What an optimal T2′ certificate looks like

Example 1: the radical cation of borole, in the valence orbitals of 6-31G

C₄H₅B⁺, the radical cation of borole (SMILES B1C=CC=C1, with its heavy atoms numbered from the left). Its nuclei are fixed at these points, in Å:
B −0.172 1.282 0
C2 0.19 0.369 −1.21
C3 −0.075 −0.889 −0.719
C4 −0.075 −0.889 0.719
C5 0.19 0.369 1.21
H6 −0.911 2.177 0
H7 0.453 0.597 −2.231
H8 −0.255 −1.771 −1.319
H9 −0.255 −1.771 1.319
H10 0.453 0.597 2.231
We keep 23 electrons in 25 localized ROHF/6-31G valence orbitals of the doublet, freeze 10 core electrons and leave out everything beyond the span of the intrinsic atomic orbitals (built on a minimal ANO-RCC basis). Filled in Hartree–Fock: 1 = σ(B–C2), 2 = σ(B–C5), 3 = σ(B–H6), 4 = σ(C2–C3), 5 = p(C2) + p(C3) + p(C4) + p(C5), 6 = σ(C2–H7), 7 = σ(C3–C4), 8 = σ(C3–H8), 9 = σ(C4–C5), 10 = σ(C4–H9), 11 = σ(C5–H10). Half filled: 12 = p(C2) + p(C3) − p(C4) − p(C5). Empty: 13 = p(B), 14 = σ*(B–C2), 15 = σ*(B–C5), 16 = σ*(B–H6), 17 = π*(C2–C3), 18 = σ*(C2–C3), 19 = σ*(C2–H7), 20 = σ*(C3–C4), 21 = σ*(C3–H8), 22 = π*(C4–C5), 23 = σ*(C4–C5), 24 = σ*(C4–H9), 25 = σ*(C5–H10).

H is the Hamiltonian in these orbitals, defined by its integrals rounded to doubles, and E₀ is its lowest doublet energy, in this finite basis and not the continuum. Energies are in millihartree, measured from the Hartree–Fock energy, rounded to −178.65882 hartree. Hartree–Fock means the solution that our iterations reach, which need not be the lowest. Bounds are proved, rounding errors included, and other numbers are only computed. The bounds are rounded outwards, and the windows between them come from the printed numbers. A solve can stop short of its optimum, usually by under 0.1 millihartree, so two solves of the same program can differ slightly.

A lower bound L comes from a semidefinite program that writes H − L as a sum of squares, plus terms that vanish at this electron number and spin. The P, Q and G conditions supply the squares O†O in which O is a sum of terms a_p a_q (P), of terms a†_p a†_q (Q), or of terms a†_p a_q and a constant (G). The T2′ condition supplies (C + u)†(C + u) + (C + v)(C + v)†, whose three-body parts cancel. Here C is a sum of cubic terms a†_p a_q a_r, and u and v are sums of single annihilators. We take the state with S_z = S, and use the terms of T2′ that change S_z by ½. The dual program minimizes the energy over one- and two-electron density matrices that give the vanishing terms a zero mean and no allowed square a negative one. No real state need have these relaxed density matrices. A square's mean is a quadratic form in its coefficients, so each condition says that this form's matrix has no negative eigenvalue. To write it, we normal-order the terms with respect to Hartree–Fock, and count distinct products of spin-orbital operators as orthonormal.

An upper bound comes from a trial state, for which we try two or more choices of orbitals and starting point, suggested by a rough solve with T2′, and keep the most promising. Apart from the bound, we compute the state's second-order perturbation correction, from a random sample of its terms if there are too many to sum. After the rough solve, each solve starts near the trial state's density matrices or from an earlier solution, so a relaxed value that hardly affects the lower bound can stay too close to the trial state's.

A selected-CI trial state of about 1 million determinants in localized orbitals gives E₀ ≤ −293.8, and second-order perturbation theory would lower its energy by 4.9. P, Q and G give E₀ ≥ −446.7, so the window between the bounds is 152.9 wide. Adding T2′ gives E₀ ≥ −303.6, a window of 9.8.

Where the energy is. The pair energy of two occupied orbitals is the mean of the terms of H that move an electron from each into the empty orbitals.
pair (a selection) | in the trial state | relaxed, with P, Q and G | relaxed, with T2′ too
2,2: σ(B–C5), σ(B–C5) | −10.4 | −16.2 | −10.7
3,3: σ(B–H6), σ(B–H6) | −14.2 | −18.8 | −14.5
4,4: σ(C2–C3), σ(C2–C3) | −9.6 | −15.0 | −9.9
6,6: σ(C2–H7), σ(C2–H7) | −14.3 | −19.1 | −14.6
7,7: σ(C3–C4), σ(C3–C4) | −11.3 | −17.4 | −11.6
10,10: σ(C4–H9), σ(C4–H9) | −14.7 | −19.6 | −14.9

Where the slack is. The certificate isn't unique, since a conserved quantity such as N̂ times an annihilator can be moved between C and u and v. We move all of those out of C, which makes its coefficients traceless. A block's weight is the sum of its squared coefficients, its rank counts its orthogonal squares that weigh over 1 millihartree, and its slack is the mean of its squares in the trial state. The slacks add up to the window, apart from rounding. With T2′, the ranks can depend on how many squares our solver starts with, and need not be what the optimum requires. With P, Q and G alone:
block | rank | weight | slack
same-spin P | 71 | 5700 | 9.98
opposite-spin P | 114 | 6300 | 14.82
same-spin Q | 19 | 430 | 2.48
opposite-spin Q | 60 | 3000 | 13.62
spin-conserving G | 255 | 26000 | 95.81
spin-flip G | 162 | 5100 | 16.11
With T2′:
block | rank | weight | slack
same-spin P | 0 | under 1 | 0.00
opposite-spin P | 12 | 1300 | 0.16
same-spin Q | 0 | under 1 | 0.00
opposite-spin Q | 12 | 1200 | 0.19
spin-conserving G | 17 | 2600 | 1.46
spin-flip G | 1 | 2.9 | 0.00
T2′ | 50 | 25000 | 7.91

Dressed annihilators. The Hartree–Fock state is annihilated by a_s if s is empty and by a†_s if s is filled. So call a_s the leading term of s, in u if s is empty and in v if it is filled. Let Z be the Gram matrix of the T2′ squares' coefficients, and let W be its block on the leading terms. Column s of Z W⁻¹ defines a square τ_s with the coefficient 1 on the leading term of s and 0 on the other leading terms. Here W is nearly singular, so in forming the τ_s we don't count the leading term of 22↑. With no repulsion, W could be f − μ on the empty orbitals and μ − f on the filled ones, for the Fock matrix f and a Fermi level μ. The table compares them. It then gives, in thousandths, the trial state's mean of the leading term's square alone (n_s or 1 − n_s, for one spin), its mean of τ_s, and the mean of τ_s at the relaxed density matrices of P, Q and G, where a negative value is a violation. We start the solver with each W_ss near |f_ss − μ|. We stop it once the bound has settled, so a W_ss that hardly affects the bound can still be well off its optimal value.
orbital | f_ss | W_ss | leading term alone | τ_s | τ_s, relaxed
1↑ σ(B–C2) | −908 | 313 | 12.6 | 0.73 | −12.5
1↓ σ(B–C2) | −889 | 223 | 16.5 | 1.39 | −9.6
2↑ σ(B–C5) | −908 | 313 | 12.6 | 0.73 | −12.5
2↓ σ(B–C5) | −889 | 223 | 16.5 | 1.39 | −9.6
3↑ σ(B–H6) | −783 | 243 | 12.0 | 0.67 | −8.9
3↓ σ(B–H6) | −781 | 161 | 11.6 | 0.77 | −5.9
4↑ σ(C2–C3) | −1106 | 484 | 10.2 | 0.43 | −7.9
4↓ σ(C2–C3) | −1078 | 390 | 12.0 | 0.59 | −8.2
5↑ | −720 | 186 | 28.5 | 1.24 | −24.1
5↓ | −631 | 75 | 49.8 | 3.48 | −53.1
6↑ σ(C2–H7) | −926 | 354 | 10.8 | 0.34 | −6.9
6↓ σ(C2–H7) | −910 | 266 | 11.9 | 0.49 | −7.1
7↑ σ(C3–C4) | −1049 | 434 | 12.3 | 0.50 | −10.0
7↓ σ(C3–C4) | −1044 | 357 | 12.0 | 0.58 | −8.6
8↑ σ(C3–H8) | −929 | 360 | 11.1 | 0.34 | −7.0
8↓ σ(C3–H8) | −921 | 282 | 11.4 | 0.44 | −6.0
9↑ σ(C4–C5) | −1106 | 484 | 10.2 | 0.43 | −7.9
9↓ σ(C4–C5) | −1078 | 390 | 12.0 | 0.59 | −8.2
10↑ σ(C4–H9) | −929 | 360 | 11.1 | 0.34 | −7.0
10↓ σ(C4–H9) | −921 | 282 | 11.4 | 0.44 | −6.0
11↑ σ(C5–H10) | −926 | 354 | 10.8 | 0.34 | −6.9
11↓ σ(C5–H10) | −910 | 266 | 11.9 | 0.49 | −7.1
12↑ | −563 | 48 | 34.0 | 2.66 | 7.4
12↓ | −218 | 25 | 25.0 | 5.37 | −29.9
13↑ p(B) | −32 | 133 | 7.8 | 1.74 | −32.2
13↓ p(B) | −25 | 208 | 8.2 | 0.84 | −9.3
14↑ σ*(B–C2) | 406 | 527 | 10.7 | 0.42 | −9.1
14↓ σ*(B–C2) | 416 | 614 | 10.5 | 0.36 | −7.5
15↑ σ*(B–C5) | 406 | 527 | 10.7 | 0.43 | −9.4
15↓ σ*(B–C5) | 416 | 614 | 10.5 | 0.36 | −7.5
16↑ σ*(B–H6) | 523 | 651 | 8.5 | 0.20 | −4.1
16↓ σ*(B–H6) | 524 | 722 | 8.5 | 0.19 | −3.6
17↑ π*(C2–C3) | −16 | 131 | 31.8 | 2.27 | −48.8
17↓ π*(C2–C3) | 61 | 267 | 20.1 | 0.91 | −15.3
18↑ σ*(C2–C3) | 555 | 643 | 10.7 | 0.36 | −9.0
18↓ σ*(C2–C3) | 569 | 742 | 11.0 | 0.31 | −7.6
19↑ σ*(C2–H7) | 439 | 569 | 10.3 | 0.23 | −5.5
19↓ σ*(C2–H7) | 449 | 652 | 10.0 | 0.20 | −4.4
20↑ σ*(C3–C4) | 479 | 572 | 12.6 | 0.42 | −11.2
20↓ σ*(C3–C4) | 487 | 645 | 11.9 | 0.38 | −9.7
21↑ σ*(C3–H8) | 437 | 567 | 10.2 | 0.24 | −5.3
21↓ σ*(C3–H8) | 441 | 642 | 10.1 | 0.21 | −4.8
22↑ π*(C4–C5) | −16 | 131 | 31.8 | – | –
22↓ π*(C4–C5) | 61 | 267 | 20.1 | 0.91 | −15.3
23↑ σ*(C4–C5) | 555 | 643 | 10.7 | 0.36 | −9.0
23↓ σ*(C4–C5) | 569 | 742 | 11.0 | 0.31 | −7.6
24↑ σ*(C4–H9) | 437 | 567 | 10.2 | 0.24 | −5.3
24↓ σ*(C4–H9) | 441 | 642 | 10.1 | 0.21 | −4.8
25↑ σ*(C5–H10) | 439 | 569 | 10.3 | 0.23 | −5.5
25↓ σ*(C5–H10) | 449 | 652 | 10.0 | 0.20 | −4.4

Off the diagonal, for spin up:
orbitals (a selection) | f_st | W_st
2,9 (occupied) | −154 | 132
4,7 (occupied) | −136 | 117
9,10 (occupied) | −96 | 88
7,10 (occupied) | −93 | 85
17,22 (empty) | 84 | 64
15,25 (empty) | 74 | 62
18,23 (empty) | 72 | 63
19,21 (empty) | −68 | −59

Double excitations. If the state has the amplitude t on the excitation i↑ j↓ → a↑ b↓, then to first order τ_a needs the term −t a†_b↓ a_j↓ a_i↑ and τ_i the term t a†_j↓ a_b↓ a_a↑, in order to vanish on it. First-order perturbation theory with the diagonal of f gives t = −(ai|bj)/Δ, where Δ = f_aa + f_bb − f_ii − f_jj. The trial state's counterpart is ⟨a†_a↑ a†_b↓ a_j↓ a_i↑⟩.
i,j → a,b (a selection) | (ai|bj) | Δ | first-order t | trial state | coefficient in τ_a | in τ_i
1,5 → 14,12: σ(B–C2), [p(C2) + p(C3) + p(C4) + p(C5)] → σ*(B–C2), [p(C2) + p(C3) − p(C4) − p(C5)] | −38 | 1727 | 0.022 | 0.024 | −0.028 | 0.026
2,2 → 15,15: σ(B–C5), σ(B–C5) → σ*(B–C5), σ*(B–C5) | 128 | 2619 | −0.049 | −0.065 | 0.067 | −0.058
3,3 → 13,13: σ(B–H6), σ(B–H6) → p(B), p(B) | 39 | 1507 | −0.026 | −0.030 | 0.019 | −0.034
3,3 → 16,16: σ(B–H6), σ(B–H6) → σ*(B–H6), σ*(B–H6) | 145 | 2611 | −0.056 | −0.082 | 0.074 | −0.051
4,4 → 18,18: σ(C2–C3), σ(C2–C3) → σ*(C2–C3), σ*(C2–C3) | 149 | 3308 | −0.045 | −0.058 | 0.057 | −0.054
4,5 → 18,17: σ(C2–C3), [p(C2) + p(C3) + p(C4) + p(C5)] → σ*(C2–C3), π*(C2–C3) | 72 | 2353 | −0.031 | −0.032 | 0.035 | −0.033
5,4 → 17,18: [p(C2) + p(C3) + p(C4) + p(C5)], σ(C2–C3) → π*(C2–C3), σ*(C2–C3) | 72 | 2351 | −0.031 | −0.037 | 0.036 | −0.037
5,5 → 13,13: [p(C2) + p(C3) + p(C4) + p(C5)], [p(C2) + p(C3) + p(C4) + p(C5)] → p(B), p(B) | 20 | 1294 | −0.015 | −0.019 | 0.009 | −0.019
5,5 → 22,22: [p(C2) + p(C3) + p(C4) + p(C5)], [p(C2) + p(C3) + p(C4) + p(C5)] → π*(C4–C5), π*(C4–C5) | 68 | 1396 | −0.049 | −0.068 | – | −0.059
5,7 → 17,20: [p(C2) + p(C3) + p(C4) + p(C5)], σ(C3–C4) → π*(C2–C3), σ*(C3–C4) | −47 | 2235 | 0.021 | 0.022 | −0.057 | 0.023
6,6 → 19,19: σ(C2–H7), σ(C2–H7) → σ*(C2–H7), σ*(C2–H7) | 158 | 2724 | −0.058 | −0.085 | 0.077 | −0.062
7,5 → 20,12: σ(C3–C4), [p(C2) + p(C3) + p(C4) + p(C5)] → σ*(C3–C4), [p(C2) + p(C3) − p(C4) − p(C5)] | 62 | 1941 | −0.032 | −0.039 | 0.042 | −0.040
7,5 → 20,17: σ(C3–C4), [p(C2) + p(C3) + p(C4) + p(C5)] → σ*(C3–C4), π*(C2–C3) | −47 | 2220 | 0.021 | 0.024 | −0.026 | 0.022
7,7 → 20,20: σ(C3–C4), σ(C3–C4) → σ*(C3–C4), σ*(C3–C4) | 153 | 3059 | −0.050 | −0.065 | 0.065 | −0.062
8,8 → 21,21: σ(C3–H8), σ(C3–H8) → σ*(C3–H8), σ*(C3–H8) | 159 | 2728 | −0.058 | −0.085 | 0.075 | −0.064
12,1 → 17,12: [p(C2) + p(C3) − p(C4) − p(C5)], σ(B–C2) → π*(C2–C3), [p(C2) + p(C3) − p(C4) − p(C5)] | 15 | 1218 | −0.012 | −0.018 | 0.010 | −0.019
12,1 → 17,14: [p(C2) + p(C3) − p(C4) − p(C5)], σ(B–C2) → π*(C2–C3), σ*(B–C2) | −40 | 1852 | 0.022 | 0.025 | −0.015 | 0.027
12,5 → 13,12 | −22 | 944 | 0.023 | 0.020 | −0.074 | 0.021
12,5 → 17,12 | 33 | 960 | −0.034 | −0.045 | 0.005 | −0.052
12,5 → 22,22: [p(C2) + p(C3) − p(C4) − p(C5)], [p(C2) + p(C3) + p(C4) + p(C5)] → π*(C4–C5), π*(C4–C5) | −57 | 1239 | 0.046 | 0.063 | – | 0.047
12,9 → 22,23: [p(C2) + p(C3) − p(C4) − p(C5)], σ(C4–C5) → π*(C4–C5), σ*(C4–C5) | −78 | 2194 | 0.036 | 0.041 | – | 0.041

Other terms. These are the largest coefficients of a†_p↓ a_q↓ a_r↑ in some of the τ_s for spin up. Before each we give the integral (sr|pq), to which its product with a†_s contributes.

τ_3, led by σ(B–H6):
p,q,r | (sr|pq) | coefficient
16,16,3: σ*(B–H6), σ*(B–H6), σ(B–H6) | 607 | −0.33
3,3,3: σ(B–H6), σ(B–H6), σ(B–H6) | 630 | −0.19
16,3,16: σ*(B–H6), σ(B–H6), σ*(B–H6) | 145 | −0.17
3,3,16: σ(B–H6), σ(B–H6), σ*(B–H6) | −44 | 0.09
13,13,3: p(B), p(B), σ(B–H6) | 421 | −0.08
3,3,22: σ(B–H6), σ(B–H6), π*(C4–C5) | −29 | 0.07
3,16,3: σ(B–H6), σ*(B–H6), σ(B–H6) | −44 | 0.07
16,16,16: σ*(B–H6), σ*(B–H6), σ*(B–H6) | −65 | 0.07

τ_5:
p,q,r | (sr|pq) | coefficient
10,10,22: σ(C4–H9), σ(C4–H9), π*(C4–C5) | 101 | −0.17
8,8,17: σ(C3–H8), σ(C3–H8), π*(C2–C3) | −101 | 0.16
24,24,22: σ*(C4–H9), σ*(C4–H9), π*(C4–C5) | 94 | −0.16
21,21,17: σ*(C3–H8), σ*(C3–H8), π*(C2–C3) | −94 | 0.16
22,12,22: π*(C4–C5), [p(C2) + p(C3) − p(C4) − p(C5)], π*(C4–C5) | −57 | 0.16
17,12,17: π*(C2–C3), [p(C2) + p(C3) − p(C4) − p(C5)], π*(C2–C3) | 57 | −0.16
20,20,22: σ*(C3–C4), σ*(C3–C4), π*(C4–C5) | 73 | −0.14
20,20,17: σ*(C3–C4), σ*(C3–C4), π*(C2–C3) | −73 | 0.14

τ_17, led by π*(C2–C3):
p,q,r | (sr|pq) | coefficient
7,7,12: σ(C3–C4), σ(C3–C4), [p(C2) + p(C3) − p(C4) − p(C5)] | −69 | −0.21
8,8,17: σ(C3–H8), σ(C3–H8), π*(C2–C3) | 402 | 0.19
21,21,17: σ*(C3–H8), σ*(C3–H8), π*(C2–C3) | 388 | 0.18
20,20,12: σ*(C3–C4), σ*(C3–C4), [p(C2) + p(C3) − p(C4) − p(C5)] | −70 | −0.18
10,10,22: σ(C4–H9), σ(C4–H9), π*(C4–C5) | 35 | 0.18
8,8,12: σ(C3–H8), σ(C3–H8), [p(C2) + p(C3) − p(C4) − p(C5)] | −61 | −0.17
24,24,22: σ*(C4–H9), σ*(C4–H9), π*(C4–C5) | 33 | 0.17
1,1,12: σ(B–C2), σ(B–C2), [p(C2) + p(C3) − p(C4) − p(C5)] | 91 | 0.16

τ_20, led by σ*(C3–C4):
p,q,r | (sr|pq) | coefficient
20,20,20: σ*(C3–C4), σ*(C3–C4), σ*(C3–C4) | 647 | 0.07
20,7,7: σ*(C3–C4), σ(C3–C4), σ(C3–C4) | 153 | 0.06
7,7,20: σ(C3–C4), σ(C3–C4), σ*(C3–C4) | 657 | 0.06
10,10,7: σ(C4–H9), σ(C4–H9), σ(C3–C4) | −100 | −0.06
8,8,7: σ(C3–H8), σ(C3–H8), σ(C3–C4) | 100 | 0.06
9,9,7: σ(C4–C5), σ(C4–C5), σ(C3–C4) | −96 | −0.06
4,4,7: σ(C2–C3), σ(C2–C3), σ(C3–C4) | 96 | 0.06
18,18,7: σ*(C2–C3), σ*(C2–C3), σ(C3–C4) | 101 | 0.06

How the squares rebuild H. The term a†_s↑ a†_p↓ a_q↓ a_r↑ has the coefficient (sr|pq) in H. The T2′ squares supply it through products of a cubic term with a single operator from u or v, which can carry any of the four indices, and through products of two cubic terms. Up to rounding, the parts in each row add up to the integral.
integral (a selection) | value | single s | single r | single p | single q | two cubic terms | P | Q and G
(5,12|5,12) | 88 | 18 | 0 | 21 | 9 | 25 | 1 | 14
(5,12|7,20) | 62 | 3 | 0 | 11 | 25 | 5 | 0 | 19
(5,17|12,17) | 57 | 16 | 7 | 0 | 16 | 3 | 4 | 11
(6,19|6,19) | 158 | 21 | 43 | 15 | 49 | −16 | 15 | 31
(8,21|8,21) | 159 | 22 | 42 | 16 | 48 | −18 | 16 | 32
(9,23|12,22) | −78 | −18 | −25 | 0 | −9 | −3 | 0 | −22
(12,22|12,22) | 76 | 7 | 15 | 0 | 28 | 8 | 6 | 14
(22,23|22,23) | 38 | 2 | 3 | 3 | 2 | 2 | 26 | 1

Example 2: the radical C₂H₃BF (SMILES BC(=[CH])F), in the valence orbitals of 6-31G

The definitions and methods carry over from above, with every symbol now referring to this example.

The radical C₂H₃BF (SMILES BC(=[CH])F, with its heavy atoms numbered from the left). Its nuclei are fixed at these points, in Å:
B 0.191 −1.526 0
C2 0.113 0.019 0
C3 1.154 0.796 0
F −1.171 0.57 0
H5 −0.799 −2.141 0
H6 1.24 −2.033 0
H7 1.543 1.784 0
We keep 21 electrons in 19 localized ROHF/6-31G valence orbitals of the doublet, freeze 8 core electrons and leave out everything beyond the span of the intrinsic atomic orbitals (built on a minimal ANO-RCC basis). Filled in Hartree–Fock: 1 = σ(B–C2), 2 = σ(B–H5), 3 = σ(B–H6), 4 = σ(C2–C3), 5 = πz(C2–C3), 6 = σ(C2–F), 7 = σ(C3–H7), 8 = s(F), 9 = p(F), 10 = pz(F). Half filled: 11 = sp(C3). Empty: 12 = pz(B), 13 = σ*(B–C2), 14 = σ*(B–H5), 15 = σ*(B–H6), 16 = σ*(C2–C3), 17 = πz*(C2–C3), 18 = σ*(C2–F), 19 = σ*(C3–H7).

Energies are in millihartree, measured from the Hartree–Fock energy, rounded to −201.42177 hartree.

A selected-CI trial state of about 1 million determinants in localized orbitals gives E₀ ≤ −179.5, and second-order perturbation theory would lower its energy by 0.17. P, Q and G give E₀ ≥ −248.9, so the window between the bounds is 69.4 wide. Adding T2′ gives E₀ ≥ −181.8, a window of 2.3.

Where the energy is.
pair (a selection) | in the trial state | relaxed, with P, Q and G | relaxed, with T2′ too
1,1: σ(B–C2), σ(B–C2) | −10.6 | −16.0 | −10.7
3,3: σ(B–H6), σ(B–H6) | −13.6 | −17.3 | −13.7
4,4: σ(C2–C3), σ(C2–C3) | −7.9 | −12.0 | −8.0
4,5: σ(C2–C3), πz(C2–C3) | −15.3 | −18.5 | −15.5
5,5: πz(C2–C3), πz(C2–C3) | −22.7 | −23.9 | −22.7
6,6: σ(C2–F), σ(C2–F) | −15.5 | −18.0 | −15.6
7,7: σ(C3–H7), σ(C3–H7) | −13.4 | −16.9 | −13.5

Where the slack is. With P, Q and G alone:
block | rank | weight | slack
same-spin P | 26 | 2600 | 3.75
opposite-spin P | 46 | 3500 | 6.66
same-spin Q | 47 | 4800 | 1.59
opposite-spin Q | 79 | 9000 | 7.08
spin-conserving G | 160 | 18000 | 41.94
spin-flip G | 112 | 4600 | 8.25
With T2′:
block | rank | weight | slack
same-spin P | 0 | under 1 | 0.00
opposite-spin P | 7 | 680 | 0.03
same-spin Q | 19 | 2800 | 0.01
opposite-spin Q | 30 | 6000 | 0.07
spin-conserving G | 20 | 1300 | 0.22
spin-flip G | 14 | 140 | 0.00
T2′ | 40 | 19000 | 1.86

Dressed annihilators.
orbital | f_ss | W_ss | leading term alone | τ_s | τ_s, relaxed
1↑ σ(B–C2) | −718 | 300 | 11.6 | 0.28 | −11.4
1↓ σ(B–C2) | −708 | 259 | 13.1 | 0.43 | −14.7
2↑ σ(B–H5) | −581 | 233 | 10.3 | 0.15 | −5.4
2↓ σ(B–H5) | −579 | 190 | 11.0 | 0.25 | −7.1
3↑ σ(B–H6) | −586 | 239 | 10.3 | 0.15 | −5.6
3↓ σ(B–H6) | −585 | 191 | 10.4 | 0.20 | −5.9
4↑ σ(C2–C3) | −987 | 567 | 8.8 | 0.12 | −5.1
4↓ σ(C2–C3) | −942 | 467 | 10.5 | 0.17 | −8.0
5↑ πz(C2–C3) | −445 | 124 | 43.5 | 0.70 | −11.7
5↓ πz(C2–C3) | −428 | 55 | 51.7 | 1.62 | −10.2
6↑ σ(C2–F) | −1067 | 630 | 12.2 | 0.10 | −2.1
6↓ σ(C2–F) | −1049 | 565 | 16.0 | 0.15 | −4.8
7↑ σ(C3–H7) | −794 | 434 | 10.2 | 0.10 | −5.0
7↓ σ(C3–H7) | −746 | 331 | 12.4 | 0.14 | −7.1
8↑ s(F) | −1244 | 800 | 1.5 | 0.03 | −0.2
8↓ s(F) | −1238 | 746 | 2.7 | 0.05 | −0.7
9↑ p(F) | −632 | 226 | 0.9 | 0.06 | 0.4
9↓ p(F) | −628 | 173 | 1.2 | 0.09 | 0.8
10↑ pz(F) | −630 | 229 | 4.5 | 0.10 | 0.6
10↓ pz(F) | −628 | 183 | 3.7 | 0.20 | 1.6
11↑ sp(C3) | −452 | 69 | 17.6 | 0.46 | −3.2
11↓ sp(C3) | 125 | 104 | 19.8 | 0.61 | −8.1
12↑ pz(B) | 142 | 104 | 9.8 | 1.21 | −0.7
12↓ pz(B) | 144 | 157 | 9.9 | 0.73 | −9.5
13↑ σ*(B–C2) | 621 | 527 | 10.2 | 0.14 | −6.9
13↓ σ*(B–C2) | 626 | 570 | 9.8 | 0.12 | −6.1
14↑ σ*(B–H5) | 687 | 611 | 9.0 | 0.06 | −3.9
14↓ σ*(B–H5) | 690 | 658 | 8.7 | 0.04 | −3.1
15↑ σ*(B–H6) | 682 | 606 | 8.9 | 0.06 | −3.5
15↓ σ*(B–H6) | 683 | 656 | 8.8 | 0.05 | −3.3
16↑ σ*(C2–C3) | 915 | 782 | 10.4 | 0.10 | −7.5
16↓ σ*(C2–C3) | 946 | 872 | 9.5 | 0.08 | −5.5
17↑ πz*(C2–C3) | 231 | 171 | 51.9 | 0.78 | −14.8
17↓ πz*(C2–C3) | 254 | 255 | 40.3 | 0.40 | −13.4
18↑ σ*(C2–F) | 497 | 386 | 20.0 | 0.31 | −16.0
18↓ σ*(C2–F) | 527 | 435 | 15.8 | 0.17 | −8.3
19↑ σ*(C3–H7) | 634 | 559 | 11.3 | 0.08 | −5.2
19↓ σ*(C3–H7) | 665 | 633 | 10.1 | 0.05 | −3.3

Off the diagonal, for spin up:
orbitals (a selection) | f_st | W_st
6,8 (occupied) | −409 | 350
1,4 (occupied) | −122 | 102
4,7 (occupied) | −115 | 104
1,6 (occupied) | −98 | 87
16,19 (empty) | 184 | 160
12,17 (empty) | −97 | −77
15,18 (empty) | 88 | 74
18,19 (empty) | −73 | −60

Double excitations.
i,j → a,b (a selection) | (ai|bj) | Δ | first-order t | trial state | coefficient in τ_a | in τ_i
1,1 → 13,13: σ(B–C2), σ(B–C2) → σ*(B–C2), σ*(B–C2) | 129 | 2673 | −0.048 | −0.066 | 0.067 | −0.056
3,3 → 15,15: σ(B–H6), σ(B–H6) → σ*(B–H6), σ*(B–H6) | 143 | 2536 | −0.056 | −0.084 | 0.076 | −0.065
4,4 → 16,16: σ(C2–C3), σ(C2–C3) → σ*(C2–C3), σ*(C2–C3) | 143 | 3790 | −0.038 | −0.049 | 0.047 | −0.048
4,5 → 16,17: σ(C2–C3), πz(C2–C3) → σ*(C2–C3), πz*(C2–C3) | 106 | 2584 | −0.041 | −0.045 | 0.048 | −0.050
5,4 → 17,16: πz(C2–C3), σ(C2–C3) → πz*(C2–C3), σ*(C2–C3) | 106 | 2564 | −0.041 | −0.047 | 0.057 | −0.049
5,5 → 12,12: πz(C2–C3), πz(C2–C3) → pz(B), pz(B) | 28 | 1159 | −0.024 | −0.029 | 0.048 | −0.031
5,5 → 12,17: πz(C2–C3), πz(C2–C3) → pz(B), πz*(C2–C3) | 6 | 1269 | −0.005 | −0.033 | 0.052 | −0.035
5,5 → 17,12: πz(C2–C3), πz(C2–C3) → πz*(C2–C3), pz(B) | 6 | 1248 | −0.005 | −0.033 | 0.032 | −0.042
5,5 → 17,17: πz(C2–C3), πz(C2–C3) → πz*(C2–C3), πz*(C2–C3) | 136 | 1358 | −0.100 | −0.153 | 0.186 | −0.149
6,6 → 18,11: σ(C2–F), σ(C2–F) → σ*(C2–F), sp(C3) | −44 | 2738 | 0.016 | 0.029 | −0.013 | 0.035
6,6 → 18,18: σ(C2–F), σ(C2–F) → σ*(C2–F), σ*(C2–F) | 180 | 3140 | −0.057 | −0.084 | 0.064 | −0.091
7,7 → 19,19: σ(C3–H7), σ(C3–H7) → σ*(C3–H7), σ*(C3–H7) | 154 | 2839 | −0.054 | −0.082 | 0.070 | −0.061
11,5 → 12,11: sp(C3), πz(C2–C3) → pz(B), sp(C3) | −4 | 1147 | 0.003 | 0.035 | −0.053 | 0.028
11,5 → 17,11: sp(C3), πz(C2–C3) → πz*(C2–C3), sp(C3) | −16 | 1236 | 0.013 | 0.080 | −0.089 | 0.059
11,5 → 18,17: sp(C3), πz(C2–C3) → σ*(C2–F), πz*(C2–C3) | −39 | 1631 | 0.024 | 0.029 | −0.041 | 0.036

Other terms.

τ_5, led by πz(C2–C3):
p,q,r | (sr|pq) | coefficient
19,19,17: σ*(C3–H7), σ*(C3–H7), πz*(C2–C3) | −111 | 0.31
7,7,17: σ(C3–H7), σ(C3–H7), πz*(C2–C3) | −121 | 0.30
11,11,17: sp(C3), sp(C3), πz*(C2–C3) | −96 | 0.26
14,14,12: σ*(B–H5), σ*(B–H5), pz(B) | 44 | −0.18
15,15,12: σ*(B–H6), σ*(B–H6), pz(B) | 43 | −0.17
2,2,12: σ(B–H5), σ(B–H5), pz(B) | 44 | −0.17
1,1,17: σ(B–C2), σ(B–C2), πz*(C2–C3) | 121 | −0.16
3,3,12: σ(B–H6), σ(B–H6), pz(B) | 42 | −0.16

τ_6, led by σ(C2–F):
p,q,r | (sr|pq) | coefficient
8,6,6: s(F), σ(C2–F), σ(C2–F) | 68 | −0.14
6,6,6: σ(C2–F), σ(C2–F), σ(C2–F) | 863 | −0.13
8,18,8: s(F), σ*(C2–F), s(F) | −35 | 0.10
6,18,18: σ(C2–F), σ*(C2–F), σ*(C2–F) | 180 | −0.09
8,8,18: s(F), s(F), σ*(C2–F) | −198 | 0.08
10,10,18: pz(F), pz(F), σ*(C2–F) | −194 | 0.07
9,9,18: p(F), p(F), σ*(C2–F) | −197 | 0.07
8,18,6: s(F), σ*(C2–F), σ(C2–F) | −63 | 0.06

τ_19, led by σ*(C3–H7):
p,q,r | (sr|pq) | coefficient
7,7,19: σ(C3–H7), σ(C3–H7), σ*(C3–H7) | 654 | 0.11
19,7,19: σ*(C3–H7), σ(C3–H7), σ*(C3–H7) | −14 | −0.08
19,7,7: σ*(C3–H7), σ(C3–H7), σ(C3–H7) | 154 | 0.07
19,19,7: σ*(C3–H7), σ*(C3–H7), σ(C3–H7) | −14 | −0.05
7,7,11: σ(C3–H7), σ(C3–H7), sp(C3) | 23 | 0.05
7,19,7: σ(C3–H7), σ*(C3–H7), σ(C3–H7) | 154 | 0.05
11,7,19: sp(C3), σ(C3–H7), σ*(C3–H7) | −26 | −0.04
19,19,11: σ*(C3–H7), σ*(C3–H7), sp(C3) | 20 | 0.04

How the squares rebuild H.
integral (a selection) | value | single s | single r | single p | single q | two cubic terms | P | Q and G
(4,5|16,17) | 48 | 16 | 4 | 11 | 10 | 7 | 0 | 0
(4,11|4,11) | 46 | 18 | −1 | 20 | 0 | 2 | 0 | 6
(4,16|11,18) | −35 | −7 | −13 | 0 | −8 | −2 | 0 | −6
(5,17|11,18) | −39 | −6 | −8 | 1 | −12 | −10 | 0 | −5
(5,17|12,17) | −36 | −8 | −8 | 1 | −10 | −5 | 1 | −7
(6,18|6,18) | 180 | 50 | 25 | 46 | 27 | 16 | 1 | 15
(7,19|7,19) | 154 | 26 | 38 | 20 | 43 | −18 | 16 | 29
(8,9|8,9) | 147 | 21 | 4 | 29 | 3 | 2 | 0 | 87
(8,10|8,10) | 146 | 26 | 0 | 35 | 0 | 3 | 0 | 82
(16,17|16,17) | 43 | 14 | 4 | 11 | 4 | 2 | 8 | 0